Which solvable potential comes closest to the smeared Cornell potential for strangeonium?

In the continuum in three dimensions, H = −2∇² + V(r), in GeV and GeV⁻¹, for two quarks of mass 0.5, with V(r) = −0.6 erf(0.5r)/r + 0.18r. With n radial nodes, bound the levels (n = 0, ℓ = 0), (n = 1, ℓ = 0), (n = 0, ℓ = 2) and (n = 1, ℓ = 1) by pointwise comparison with solvable potentials. Errors, in brackets, are relative to the kinetic energy.

Bounds are rounded outwards (lower ones down, upper ones up). Errors and the gap come from the printed numbers.

Let U be V plus the centrifugal term. If U − W ≥ c everywhere, min–max puts each level above c plus W's level, and U − W ≤ c puts it below. Each c is proved in interval arithmetic, for rounded parameters. Only some of the forms tried are listed. On each side the last is the best, leaving aside any that barely improves on a simpler one. Errors are measured from the middle of the node count's interval.

For n = 0, ℓ = 0, U = −0.6 erf(0.5r)/r + 0.18r, and a validated node count gives 0.7490 < E < 0.7491, with a kinetic energy near 0.357.
- The Coulomb form, W = 2[s(s − 1)/r² − b/r], has the level 2[−b²/(2n + 2s)²]. With s = 1 and b = 0.782: W = −1.564/r and U − W ≥ 0.8538, tightest at r ≈ 2.6. Adding 2[−(0.782/2)²] ≈ −0.3058 gives E ≥ 0.548 (56%).
- The Pöschl–Teller form, W = 2[α²s(s − 1)/sinh²(αr) − α²b(b + 1) sech²(αr)], has the level 2[−α²(b − s − 2n)²] if b > s + 2n. With α = 0.21, s = 0.95 and b = 3.59: W = −0.0041895/sinh²(0.21r) − 1.45336842 sech²(0.21r) and U − W ≥ 1.3427, tightest at r ≈ 1.3 and 4.4. Adding 2[−(0.21·2.64)²] ≈ −0.61472 gives E ≥ 0.727 (6.2%).
- From below, the search found no gain from moving s away from 1 in the Coulomb form.
- The oscillator form, W = 2[s(s − 1)/r² + b²r²], has the level 2[b(4n + 2s + 1)]. With s = 1 and b = 0.128: W = 0.032768r² and U − W ≤ 0.0597, tightest at r ≈ 3.4. Adding 2[0.128·3] ≈ 0.7680 gives E ≤ 0.828 (22%).
- The trigonometric Rosen–Morse form, W = 2[s(s − 1)α²/sin²(αr) − bα cot(αr)], has the level 2[−b²/(2n + 2s)² + α²(n + s)²] inside a wall at π/α. With α = 0.33, s = 1.41 and b = 0.963: W = 0.12591018/sin²(0.33r) − 0.63558 cot(0.33r) and U − W ≤ 0.6052, tightest at r ≈ 1.5 and 4.7. Adding 2[0.4653² − (0.963/2.82)²] ≈ 0.1998 gives E ≤ 0.805 (16%).
- From above, the search found no gain from moving s away from 1 in the oscillator form.
The gap is 22%. This is how far the two best curves lie from U:
r | 0.83 | 1.7 | 3.1 | 4.8 | 6.8
probability inside r | 2% | 14% | 50% | 85% | 98%
Pöschl–Teller, below | 0.033 | 0.006 | 0.013 | 0.002 | 0.093
trigonometric Rosen–Morse, above | 0.235 | 0.005 | 0.020 | 0.0004 | 0.182

For n = 1, ℓ = 0, U = −0.6 erf(0.5r)/r + 0.18r, and a validated node count gives 1.5150 < E < 1.5151, with a kinetic energy near 0.578.
- Pöschl–Teller, with α = 0.14, s = 0.94 and b = 7: W = −0.00221088/sinh²(0.14r) − 2.1952 sech²(0.14r) and U − W ≥ 2.1246, tightest at r ≈ 1.2 and 7.4. Adding 2[−(0.14·4.06)²] ≈ −0.6462 gives E ≥ 1.478 (6.4%).
- Oscillator, with s = 1 and b = 0.0884: W = 0.01562912r² and U − W ≤ 0.4185, tightest at r ≈ 6.2. Adding 2[0.0884·7] ≈ 1.2376 gives E ≤ 1.657 (25%).
- Trigonometric Rosen–Morse, with α = 0.23, s = 1.63 and b = 1.57: W = 0.10864602/sin²(0.23r) − 0.7222 cot(0.23r) and U − W ≤ 1.0491, tightest at r ≈ 1.5 and 7.9. Adding 2[0.6049² − (1.57/5.26)²] ≈ 0.5536 gives E ≤ 1.603 (15%).

For n = 0, ℓ = 2, U = −0.6 erf(0.5r)/r + 0.18r + 12/r², and a validated node count gives 1.60114 < E < 1.60115, with a kinetic energy near 0.604.
- Coulomb, with s = 3 and b = 3.16: W = 12/r² − 6.32/r and U − W ≥ 2.0293, tightest at r ≈ 5.6. Adding 2[−(3.16/6)²] ≈ −0.5548 gives E ≥ 1.474 (21%).
- Pöschl–Teller, with α = 0.093, s = 2.77 and b = 11.6: W = 0.0848103642/sinh²(0.093r) − 2.52827568 sech²(0.093r) and U − W ≥ 2.94364, tightest at r ≈ 4.0 and 7.7. Adding 2[−(0.093·8.83)²] ≈ −1.34871 gives E ≥ 1.5949 (1.0%).
- Oscillator, with s = 3 and b = 0.088: W = 12/r² + 0.015488r² and U − W ≤ 0.4241, tightest at r ≈ 6.3. Adding 2[0.088·7] ≈ 1.2320 gives E ≤ 1.657 (9.2%).
- Trigonometric Rosen–Morse, with α = 0.17, s = 3.7 and b = 3.13: W = 0.577422/sin²(0.17r) − 1.0642 cot(0.17r) and U − W ≤ 1.17675, tightest at r ≈ 3.8 and 7.7. Adding 2[0.629² − (3.13/7.4)²] ≈ 0.43347 gives E ≤ 1.6103 (1.5%).

For n = 1, ℓ = 1, U = −0.6 erf(0.5r)/r + 0.18r + 4/r², and a validated node count gives 1.8560 < E < 1.8561, with a kinetic energy near 0.685.
- Coulomb, with s = 2 and b = 3.18: W = 4/r² − 6.36/r and U − W ≥ 2.0364, tightest at r ≈ 5.7. Adding 2[−(3.18/6)²] ≈ −0.5618 gives E ≥ 1.474 (56%).
- Pöschl–Teller, with α = 0.1, s = 1.85 and b = 11: W = 0.03145/sinh²(0.1r) − 2.64 sech²(0.1r) and U − W ≥ 2.8568, tightest at r ≈ 2.4 and 8.9. Adding 2[−(0.1·7.15)²] ≈ −1.0225 gives E ≥ 1.834 (3.2%).
- Oscillator, with s = 2 and b = 0.0797: W = 4/r² + 0.01270418r² and U − W ≤ 0.5554, tightest at r ≈ 7.5. Adding 2[0.0797·9] ≈ 1.4346 gives E ≤ 1.990 (20%).
- Trigonometric Rosen–Morse, with α = 0.18, s = 2.72 and b = 2.66: W = 0.30316032/sin²(0.18r) − 0.9576 cot(0.18r) and U − W ≤ 1.2518, tightest at r ≈ 2.6 and 8.9. Adding 2[0.6696² − (2.66/7.44)²] ≈ 0.6411 gives E ≤ 1.893 (5.4%).

By these comparisons, the step from (n = 1, ℓ = 0) up to (n = 0, ℓ = 2) is between −0.01 and 0.14, which leaves their order open.